Bosons at fillings 2/3, 1 and 4 of the lowest Landau level, with V₀ = 1, V₂ = 1, V₄ = 0.3 and V₆ = 0.1

Spinless bosons on the infinite plane are confined to the lowest Landau level, with ν particles per flux quantum. A pair with relative angular momentum m costs Vₘ, with V₀ = 1, V₂ = 1, V₄ = 0.3 and V₆ = 0.1, and all others zero. We bound e, the least energy per particle, in this projected model.

Bounds are rounded outwards: lower ones down, and upper ones (the trial states' energies) up. Gaps and percentages come from the printed numbers.

The guiding centres Rⱼ have a structure factor s = ⟨|Σⱼ exp(ik·Rⱼ)|²⟩/N ≥ 0, averaged over angles and without the mean density's peak. Write x = k² and [f] = ∫s f exp(−x/2) dx. A particle has on average aₘ = 2ν − 2(−1)ᵐ + [Lₘ] ≥ 0 partners of relative angular momentum m, with Laguerre's Lₘ(x). The statistics make aₘ = 0 for odd m. With U = L₀ + L₂ + 0.3L₄ + 0.1L₆ = 12/5 − (19/5)x + (43/20)x² − (8/15)x³ + (3/40)x⁴ − (1/200)x⁵ + (1/7200)x⁶, e = ½ΣVₘaₘ = 2.4ν − 2.4 + [U]/2. Since s ≥ 0, any W ≤ U has [W] ≤ [U]. A certificate is a W whose moment the constraints bound from below. Interval arithmetic proves each inequality for all x > 0.

ν = 2/3.
W = −0.59L₁ + 0.49L₂ − 0.34L₃ + 0.02L₄ − 0.17L₅ = −0.59 + 1.4x − 2.11x²/2 + 1.96x³/6 − 0.83x⁴/24 + 0.17x⁵/120 ≤ U

x | 0.5 | 1 | 1.6 | 4 | 6.2 | 10 | 15.3
U | 0.975 | 0.287 | 0.081 | 2.116 | 7.283 | 34.96 | 237
W | −0.115 | 0.049 | 0.075 | 1.634 | 7.267 | 30.41 | 236

So [W] = 3.22 + 1.18ν + 0.49a₂ + 0.02a₄, and e ≥ −0.8 + 601/300 = 361/300.

ν = 1.
W = −0.56L₁ + 0.48L₂ − 0.34L₃ − 0.18L₅ = −0.6 + 1.52x − 2.34x²/2 + 2.14x³/6 − 0.9x⁴/24 + 0.18x⁵/120 ≤ U

x | 0.5 | 1 | 1.5 | 2 | 4 | 6.2 | 10 | 15.9
U | 0.9754 | 0.2868 | 0.0808 | 0.1822 | 2.116 | 7.283 | 34.96 | 298
W | −0.0902 | 0.0707 | 0.0728 | 0.0613 | 1.523 | 7.184 | 29.27 | 289

So [W] = 3.12 + 1.2ν + 0.48a₂, and e ≥ 2.16.

ν = 4.
W = −0.58L₁ + 0.45L₂ − 0.3L₃ − 0.21L₅ = −0.64 + 1.63x − 2.55x²/2 + 2.4x³/6 − 1.05x⁴/24 + 0.21x⁵/120 ≤ U

x | 0.5 | 1 | 1.5 | 2 | 4 | 5.7 | 10 | 17.2
U | 0.9754 | 0.2868 | 0.0808 | 0.1822 | 2.116 | 5.673 | 34.96 | 493
W | −0.0964 | 0.0730 | 0.0781 | 0.0760 | 1.672 | 5.651 | 25.66 | 491

So [W] = 3.08 + 1.28ν + 0.45a₂, and e ≥ 7.2 + 4.1 = 11.3.

From above, a condensate with one vortex in each cell of area 2π has e = νΣU(G²) exp(−G²/2), over all reciprocal vectors. The triangular lattice's first shells, of six each, have G² = 4π/√3 times 1, 3 and 4, where U = 11.87, 2614 and 21910. The table sums all shells, unrounded, and its rectangular lattice is the best of 93 shapes tried. Laughlin's 1/p state has aₘ = 0 for m < p, so its energy is at most the largest that the constraints then allow.

State | ν = 2/3 | ν = 1 | ν = 4
triangular vortex lattice | 3.11 | 4.66 | 18.62
square vortex lattice | 3.01 | 4.51 | 18.03
rectangular vortex lattice, sides 1 : √10 | 2.47 | 3.70 | 14.78
domains of Laughlin's 1/2 and a vortex lattice | 2.79 (lattice at ν = 3/4) | 4.33 (lattice at ν = 5/4) | –

Optimized lower bounds follow, first from the pair constraints up to a given m, and last with one group of them left out.

Constraints | ν = 2/3 | ν = 1 | ν = 4 | Time
m ≤ 6 | 1.21 | 2.21 | 11.33 | 0.03 s
m ≤ 7 | 1.21 | 2.21 | 11.33 | 0.04 s
m ≤ 11 | 1.35 | 2.37 | 11.63 | 0.06 s
m ≤ 15 | 1.35 | 2.37 | 11.64 | 0.08 s
m ≤ 19 | 1.35 | 2.37 | 11.64 | 0.08 s
m ≤ 19 without the statistics' zeros | 0 | 0 | 7.19 | –
m ≤ 19 without aₘ ≥ 0 | 0.21 | 1.21 | 10.23 | –

With gaps relative to the best trial energy:
At ν = 2/3, 1.35 ≤ e ≤ 2.47 (45%).
At ν = 1, 2.37 ≤ e ≤ 3.70 (36%).
At ν = 4, 11.64 ≤ e ≤ 14.78 (21%).

The first amplitudes at the relaxations' optima are uncertified, and 0 means under 0.0005.

m | 0 | 2 | 4 | 6
ν = 2/3: aₘ with pair constraints | 2.42 | 0 | 0 | 2.90
in the best trial state | 2.37 | 1.27 | 2.38 | 5.75
ν = 1: aₘ with pair constraints | 4.16 | 0 | 0 | 6.02
in the best trial state | 3.56 | 1.90 | 3.56 | 8.63
ν = 4: aₘ with pair constraints | 20.17 | 0 | 1.65 | 26.29
in the best trial state | 14.23 | 7.60 | 14.25 | 34.51